A spin-1 Coulomb problem with Rashba coupling, in an in-plane Zeeman field

In effective atomic units, H = ½p² + ½(S_xp_y − S_yp_x) − ½S_x − 1/r, with spin-1 matrices S. Enclose E, the lowest level with even parity under x → −x combined with 2S_x² − 1, in the 2D continuum.

Bounds are rounded outwards (lower ones down, upper ones up), and each ε up to which W ≥ 0 is proved is rounded down. Gaps and percentages come from the printed numbers.

Without the attraction, H₀ has the lowest band ½p² − √((½p_y − 0.5)² + (½p_x)²). At its minimum the spin lies along the field, and the energy is E₀ = −0.5²/2 − 0.5 = −0.625. Below, a label (m, spin) stands for its normalized projection on the mirror sector, so that m = 0 with +1 has the spinor (|+1⟩ + |−1⟩)/√2.

Absorbing the coupling into a matrix gauge field costs at most (0.25 + 0.25)/2, so the diamagnetic inequality gives E ≥ −2 − 0.25 − 0.5 = −2.75. Giving 0.395p² to the attraction puts its lowest level in this sector, n = 1/2, at −2/0.79. Then the band of H₀ − 0.395p² starts at −0.5²/0.42 − 0.5 = −23/21. Together, E ≥ −3.627. From above, the trial function e^(−λr) with n, m, spin = 1/2, 0, 0 has ⟨H⟩ = 0.5λ² − 2λ, and λ = 2 gives E ≤ −2.

To prove E ≥ ε, show that H − ε has no negative eigenvalue. For a share t of the kinetic energy, write H − ε = [t(p² + λ²)/2 − 1/r] + W. The bracket is diagonal in the Sturmians, which are Coulomb functions with the common exponent λ and ⟨1/r⟩ = 1. Its entries are tλn − 1, with n = radial nodes + |m| + ½, so only the first few are negative. If W ≥ 0, then W ≥ WP(PWP)⁻¹PW for any projector P (Aronszajn), and with P on a few Sturmians that leaves a finite matrix.

Now P takes all Sturmians with n ≤ N. The upper bound is Rayleigh–Ritz's in the same shells, with its own λ, and both are checked in interval arithmetic.
N | functions | λ | t | lower | upper | gap/binding | seconds, given λ
1/2 | 2 | 2.1 | 0.76 | −2.721 | −2.50 | 0.11 | 0.009
3/2 | 7 | 2.1 | 0.75 | −2.6796 | −2.6741 | 0.0027 | 0.009
5/2 | 15 | 2.1 | 0.75 | −2.678430 | −2.678339 | 4.4e-5 | 0.009
9/2 | 40 | 2.1 | 0.75 | −2.678409740 | −2.678409713 | 1.3e-8 | 0.01
The binding energy obeys 2.053409713 ≤ E₀ − E ≤ 2.053409740, and relative gaps use its lower end. The earlier lower bounds fall short of the best upper one by 3.5% (diamagnetic inequality) and 46% (shared kinetic energy).

At N = 5/2 and λ = 2.1, a small t leaves more Sturmians with tλn < 1, and a large t makes W ≥ 0 fail sooner:
t | 1/(tλ) | W ≥ 0 is proved up to ε = | lower
0.08 | 5.95 | −0.813 | none found
0.2 | 2.38 | −1.098 | −2.67930
0.4 | 1.19 | −1.591 | −2.67857
0.75 | 0.635 | −2.654 | −2.678430
0.87 | 0.547 | −3.380 | −3.381

The best Ritz function's moments (uncertified), with the first trial's in brackets, are ⟨1/r⟩ ≈ 4.02 (4.00), ⟨r⟩ ≈ 0.496 (0.500), ⟨S_xp_y − S_yp_x⟩ ≈ −0.715 (0) and ⟨S_x⟩ ≈ 0.979 (0). The weights of abs(m) = 0, 1 and 2 are 0.9427, 0.0567 and 5.7e-4.

Varying a factor on the coupling:
factor | E₀ | binding at least | at most
0.3 | −0.51125 | 2.0047 | 2.0048
0.7 | −0.56125 | 2.0260 | 2.0261
1 | −0.625 | 2.0534 | 2.0535
1.4 | −0.745 | 2.1049 | 2.1050

The sector's lowest level of H + gS_x is concave in g, and its slope is the mean ⟨S_x⟩. So the chords between lower bounds at ±g and E ≤ −2.678409713 enclose that mean.
g | lower at g | lower at −g | mean ≥ | ≤
0.1 | −2.580683313 | −2.776492969 | 0.9772 | 0.9809
0.01 | −2.668618257 | −2.688204690 | 0.97914 | 0.97950
0.002 | −2.676451161 | −2.680368458 | 0.979276 | 0.979373